Local energies of the spin-1 Heisenberg period-three chain with single-ion anisotropy

Each cell n ∈ ℤ has spins aₙ, bₙ and cₙ of length 1 (ħ = 1), and

H = Σₙ [aₙ·bₙ + 0.5 bₙ·cₙ + 0.25 cₙ·aₙ₊₁ + (aᶻₙ)² + (bᶻₙ)² + (cᶻₙ)²].

Bound the ground-state energy per cell, e, by Barta's inequality with Jastrow functions.

Bounds are rounded outwards (lower ones down, upper ones and ⟨H⟩ up), but values after ≈ are rounded to the nearest. Gaps come from the printed bounds.

Turning a₁, c₁, b₂, a₃, c₃, b₄, … by π about z leaves no positive off-diagonal element. The ground state is then nonnegative, so for any ψ > 0, e is an average of the local energy Hψ/ψ per cell over configurations, and at least its minimum. For spins of length s and z component m, put ψ = φ Π √binomial(2s, s + m). A step from m to m ± 1 then contributes s ∓ m in place of a square root. A pattern lists the sites in the order a₁, b₁, c₁, a₂, … and repeats. In patterns, +, 0 and − are m = 1, 0 and −1.

For φ = 1 the local energy is 4.75 on +++, 2.25 on ++0, 1.75 on ++−, 0.75 on +0+, −1.25 on +−+, −1.75 on +−0 and −2.25 on +−+−+−, and a search of all patterns finds nothing lower than −2.25.

For φ = Πₙ u^((aᶻₙ)² + (bᶻₙ)² + (cᶻₙ)²), lowering aᶻₙ and raising bᶻₙ multiplies φ by u^(−2aᶻₙ + 2bᶻₙ + 2); lowering bᶻₙ and raising cᶻₙ, by u^(−2bᶻₙ + 2cᶻₙ + 2); lowering cᶻₙ and raising aᶻₙ₊₁, by u^(−2cᶻₙ + 2aᶻₙ₊₁ + 2) (with the values before the move).

pattern | local energy | at u = 21/20
+++ | 4.75 | 4.7500
++0 | 2.25 | 2.2500
++− | 3.25 − 1.5u⁻² | 1.8895
+0+ | 0.75 | 0.7500
+−0 | 0.25 − 2u⁻² | −1.5641
000 | −1.75u² | −1.9294
+−+−+− | 1.25 − 3.5u⁻² | −1.9246

Each piece of the local energy depends on at most two consecutive spins, so a configuration is a path through overlapping words, and the lowest is a cycle. The table shows a few, including the lowest from a search of them all, the pattern 000, so e ≥ −3087/1600 ≈ −1.9294.

A matrix-product state of bond dimension 32 gives e ≤ −1.267. Each row below optimizes one factor for every product of z components of its type and of even degree. Distances count places in the order above. The factors printed above were simplified, so a row of the same type can do better. A gap is the distance to −1.267 as a fraction of that bound's depth below the infinite-temperature energy of 2.

products | factors | e ≥ | gap | some lowest patterns | ⟨H⟩ in ψ | time
one site | 3 | −1.928 | 20% | 000, +−+−+− | −0.173 | 0.01 s
pairs, distance ≤ 1 | 6 | −1.420 | 4.7% | +0−, 000, 0−+ | −0.893 | 0.02 s
pairs, distance ≤ 2 | 9 | −1.387 | 3.7% | 000, +−+−+−, +−0−+0 | −0.968 | 0.05 s
pairs, distance ≤ 3 | 12 | −1.358 | 2.8% | 000, +++−−−, ++−−−+ | −1.053 | 0.2 s
degree ≤ 4, distance ≤ 1 | 9 | −1.420 | 4.7% | +−0, 000, 0−+ | −0.733 | 0.04 s
degree ≤ 4, distance ≤ 2 | 24 | −1.314 | 1.4% | +−0, 000, +−+−+− | −1.119 | 0.4 s

So local energies and that state give −1.314 ≤ e ≤ −1.267. The lower bound comes from the optimized factors of the row “degree ≤ 4, distance ≤ 2”, by a separate certificate that is not printed. For comparison, locally translation-invariant density matrices on six spins give e ≥ −1.284 (0.9 s), a gap of 0.017, which is 2.8 times narrower than the 0.047 of local energies. Altogether, with those density matrices, −1.284 ≤ e ≤ −1.267.